Li²⁺ in a three-quarter ball with a Robin wall: Temple and Lehmann bounds

In atomic units, H = −½∇² − 3/r acts in the 3D continuum region r < 0.5, 0 < φ < 3π/2, with ∂ψ/∂r = −2ψ at r = 0.5 and ψ = 0 on the flat part of the boundary. The wave function is regular at r = 0. Enclose E, the second level with the angular factor (sin θ)^(2/3) sin(2φ/3). Levels are counted within that sector.

Bounds, including intermediate ones, are rounded outwards (lower ones down, upper ones up). Gaps and percentages come from the printed numbers.

If E < ρ ≤ E₃, the third level, then (H − E)(H − ρ) ≥ 0. That gives Temple's E ≥ ⟨H⟩ − variance/(ρ − ⟨H⟩) whenever ⟨H⟩ < ρ. A polynomial with two nodes whose local energy Hψ/ψ is proved to exceed 139.8 shows that E₃ does too. Rounding down, take ρ = 139.

The angular factor is an eigenfunction of the angular Laplacian with eigenvalue −10/9. Put r = ½x and write the radial function as r^(2/3) f(x). On 0 < x < 1,
  Hf = [−6x f″ − 20f′ − 18f]/(3x).
The measure is x^(10/3) dx, and f needs f′(1) = −(5/3)f(1). The first three basis functions are
  f₁ = 8 − 5x,  Hf₁ = −(44/3)/x + 30
  f₂ = 11x − 8x²,  Hf₂ = −(220/3)/x + 218/3 + 48x
  f₃ = 14x² − 11x³,  Hf₃ = −728/3 + 268x + 66x²
i, j | ⟨fᵢ, fⱼ⟩ | ⟨fᵢ, Hfⱼ⟩ | ⟨Hfᵢ, Hfⱼ⟩
1, 1 | 918/247 | 4671/520 | 9796/273
1, 2 | 1323/418 | 17289/1976 | 125354/1365
2, 2 | 1323/475 | 281187/21736 | 1935616/5187
1, 3 | 2862/1045 | 315/38 | 441962/3705
2, 3 | 432/175 | 8127/550 | 381148/741
3, 3 | 1728/775 | 1356903/73150 | 1184176/1425

The 2×2 secular equation ε² − 53.0294ε + 118.705 ≈ 0 has roots 2.3419 and 50.688 (rounded up), so E ≤ 50.688. Lehmann's vector, which maximizes the Temple bound, is near
  f = 11f₁ − 13f₂ = 88 − 198x + 104x²,
  Hf = 792/x − 1844/3 − 624x,
with ⟨H⟩ ≈ 50.687 and variance 136.3. Subtracting 136.3/88.31 ≈ 1.543 gives E ≥ 49.14.
The 3×3 secular equation ε³ − 198.320ε² + 7823.07ε − 17246.0 ≈ 0 has roots 2.3419, 50.685 and 145.30 (rounded up), so E ≤ 50.685. Lehmann's vector is near
  f = 9f₁ − 9f₂ − 2f₃ = 72 − 144x + 44x² + 22x³,
  Hf = 528/x + 304/3 − 968x − 132x²,
with ⟨H⟩ ≈ 50.82 and variance 150.5. Subtracting 150.5/88.18 ≈ 1.71 gives E ≥ 49.11.

More polynomials close the gap, which is given relative to Δ = E₃ − E ≈ 89.6:
functions | Ritz upper | Temple with Ritz's vector | Lehmann lower | gap/Δ | seconds
2 | 50.7 | 49.1 | 49.1 | 0.018 | 0.003
3 | 50.7 | 49.1 | 49.1 | 0.018 | 0.004
4 | 50.2176 | 50.2064 | 50.2103 | 8.1e-5 | 0.004
5 | 50.2174 | 50.2069 | 50.2103 | 7.9e-5 | 0.005
7 | 50.2163392 | 50.2163253 | 50.2163299 | 1.0e-7 | 0.009
9 | 50.2163385936 | 50.2163385873 | 50.2163385897 | 4.4e-11 | 0.01

At ρ = 139, raising the lower bound from 49.1 to 50.2163385897 closes 70% of the 3-function gap.

Local-energy bounds on the same level as the outer wall moves:
outer wall's r | lower | upper
0.35 | 108.473 | 108.474
0.45 | 63.208 | 63.209
0.5 | 50.216 | 50.217
0.65 | 27.956 | 27.957